A moment bootstrap for the pair-hopping model on the square lattice with diagonal bonds at n = 3/2

Spin-½ electrons move on an infinite two-dimensional lattice. The bond vectors, in the lattice basis, are of two types:
  α (sides): (1,0), (0,1), with t = 1, W = −2
  β (diagonals): (1,1), (1,−1), with t = −0.3, W = −0.18
Each site has eight bonds.

  H = Σ_bonds [−t T_ij − W P_ij],

with T_ij = Σ_σ (c†_iσ c_jσ + h.c.), n_i = n_i↑ + n_i↓ and P_ij = c†_i↑ c†_i↓ c_j↓ c_j↑ + h.c. There are n = 3/2 electrons per site, and e is the ground-state energy per site. Which families of operators raise the lower bound on e most?

Bounds on e are rounded outwards (lower ones down, upper ones up), and a tiny safety margin can shift even round values. Gaps and percentages come from the rounded bounds.

For any operators O_a, the matrix ⟨O_a† O_b⟩ is positive semidefinite. The expectation values (moments) of a ground state averaged over the symmetries of H obey this. So the least energy of all symmetric moments that do, and that have the given density, is a lower bound, which a sum of squares certifies. Sites are named by position, so 10 is the site at (1,0). The equation of motion
  [c↑(11), H] = 0.3 [c↑(00) + c↑(02) + c↑(20) + c↑(22)] − [c↑(01) + c↑(10) + c↑(12) + c↑(21)] + 0.18 c†↓(11) [c↓(00) c↑(00) + c↓(02) c↑(02) + c↓(20) c↑(20) + c↓(22) c↑(22)] + 2 c†↓(11) [c↓(01) c↑(01) + c↓(10) c↑(10) + c↓(12) c↑(12) + c↓(21) c↑(21)]
suggests which O to try.

Positive density matrices on single bonds, kept throughout, give e ≥ −2.6001. At that optimum the amplitudes g = ⟨c†_i↑ c_j↑⟩ around a site have Σg² = 8 × 0.250² ≈ 0.500, above Pauli's limit ⟨n↑⟩(1 − ⟨n↑⟩) = 0.750 × 0.250 ≈ 0.188. Operators are taken from windows: those of radius 0 to 3, counted in bonds, around the sites 00 01 10 hold 3, 15, 35 and 63 sites. Taking as O every c_i and c†_i in the largest window gives −2.3989. That optimum has Σg² = 8 × 0.1303² ≈ 0.136. The site is empty, spin up, spin down or doubly occupied with probabilities 0.120, 0.130, 0.130 and 0.620, for which Cauchy–Schwarz allows 0.130(√0.120 + √0.620)² ≈ 0.167. Adding b_iσ = (2n_i,−σ − 1)c_iσ gives −2.2654. With windows of radius 0, 1, 2 and 3 this bound is −2.6001, −2.2870, −2.2728 and −2.2654.

Upper bounds come from trial states. Uncorrelated sites, filled at random, have energy 0. A Hartree–Fock state with no appreciable local spins and about equal densities on all sites gives e ≤ −1.3263. Separate strips holding 3/4 of the bonds, in matrix-product states of bond dimension 120, give e ≤ −1.3606. A gap is the distance from a lower bound to −1.3606, relative to the energy 1.3606 gained over the uncorrelated sites.

Each round now tries every remaining family and keeps the best. One-site operators fill the window of radius 1, and the others that of radius 0, which has 3 bonds. Here a pair i, j is a bond; a triple i, j, k is any three connected sites; ñ_i = n_i − 1; S is the spin. Adjoints and all spin components are included. The 4-site ρ is the density matrix of the sites 00 01 10 11. Each entry is the rise of the rounded lower bound, in percent of the distance 0.9048 from −2.2654 to the upper bound, and 0 stands for anything under 0.05.
family | new moments at first | round 1 | round 2 | round 3 | round 4 | round 5 | round 6
{n_i, n_i², S_i, c†_i c_j} | 60 | 1.5 | 0 | 3.7 | kept | kept | kept
{c_i c_i, c_i c_j} | 21 | 19.8 | 3.4 | 2.4 | 0.6 | 0.2 | 0.1
ñ_i c_j | 145 | 1.9 | 5.8 | 2.1 | 1.0 | 0.6 | 0.5
S_i c_j | 146 | 2.9 | 3.4 | 3.6 | 1.3 | 0.9 | 0.5
c†_i c_j c_j | 148 | 26.1 | kept | kept | kept | kept | kept
S_i S_j | 2 | 0 | 0 | 0 | 0.8 | 1.0 | kept
{c†_i b_j, b†_i b_j} | 26 | 0 | 0 | 0 | 1.4 | kept | kept
S_i b_j | 146 | 2.7 | 3.3 | 2.7 | 1.0 | 0.5 | 0.3
c_i c_j c_k | 3 | 0 | 0 | 0 | 0 | 0 | 0
4-site ρ | 157 | 25.9 | 7.6 | kept | kept | kept | kept
Once c†_i c_j c_j is in, the gain from ñ_i c_j grows from 1.9% to 5.8%. Once 4-site ρ is in, the gain from {n_i, n_i², S_i, c†_i c_j} grows from 0% to 3.7%. Most of what 4-site ρ offered in round 1 is also supplied by c†_i c_j c_j. Most of what {c_i c_i, c_i c_j} offered in round 1 is also supplied by c†_i c_j c_j.

In the ladder each row adds to those above it. The last columns are some uncertified means at one optimum. Sums and limits use their unrounded values.
added | moments | largest matrix | seconds for this solve alone | lower bound | gap | T_ij on α | P_ij on α | T_ij on β | P_ij on β | S_i·S_j on β | Σg² | its Cauchy–Schwarz limit
bonds only | 18 | 4 | <0.1 | −2.6001 | 91% | 1.000 | 0.000 | −1.000 | 0.000 | 0.000 | 0.500 | 0.125
c_i | 51 | 63 | 0.1 | −2.3989 | 76% | 0.521 | −0.239 | −0.521 | −0.239 | 0.000 | 0.136 | 0.167
b_i | 117 | 126 | 0.7 | −2.2654 | 67% | 0.287 | −0.344 | −0.358 | −0.284 | −0.035 | 0.053 | 0.111
c†_i c_j c_j | 265 | 132 | 0.8 | −2.0289 | 49% | 0.286 | −0.339 | −0.309 | 0.232 | −0.002 | 0.044 | 0.111
4-site ρ | 411 | 132 | 1 | −1.9601 | 44% | 0.247 | −0.345 | −0.352 | 0.347 | −0.044 | 0.046 | 0.107
{n_i, n_i², S_i, c†_i c_j} | 463 | 132 | 2 | −1.9262 | 42% | 0.287 | −0.313 | −0.349 | 0.309 | −0.030 | 0.051 | 0.119
{c†_i b_j, b†_i b_j} | 532 | 132 | 2 | −1.9132 | 41% | 0.288 | −0.304 | −0.378 | 0.297 | −0.028 | 0.056 | 0.119
S_i S_j | 548 | 132 | 2 | −1.9044 | 40% | 0.302 | −0.295 | −0.377 | 0.289 | −0.023 | 0.058 | 0.123
ñ_i c_j | 675 | 138 | 3 | −1.9002 | 40% | 0.294 | −0.302 | −0.354 | 0.295 | −0.022 | 0.053 | 0.120
all the others at once | 934 | 150 | 3 | −1.8888 | 39% | 0.239 | −0.337 | −0.307 | 0.331 | −0.018 | 0.038 | 0.103

From the bound −1.9002 after round 6, leaving out 4-site ρ costs 0.0457; {n_i, n_i², S_i, c†_i c_j} costs 0.0413; c_i costs 0.0151; {c†_i b_j, b†_i b_j} costs 0.0114; b_i costs 0.0097; c†_i c_j c_j costs 0.0091; S_i S_j costs 0.0076; ñ_i c_j costs 0.0042.

The gap 0.5282 of the best bound splits among the terms of H by the difference of their uncertified means:
term | coefficient per site | mean in the bound | in the best trial state | part of the gap
T_ij on α bonds | −2 | 0.2388 | 0.2386 | 0.0004
P_ij on α bonds | 4 | −0.337 | −0.212 | 0.500
T_ij on β bonds | 0.6 | −0.307 | −0.153 | 0.092
P_ij on β bonds | 0.36 | 0.331 | 0.153 | −0.064

Result: −1.8888 ≤ e ≤ −1.3606, a gap of 39%. The best mean-field energy found, −1.3263, is too high by 0.0343 to 0.5625.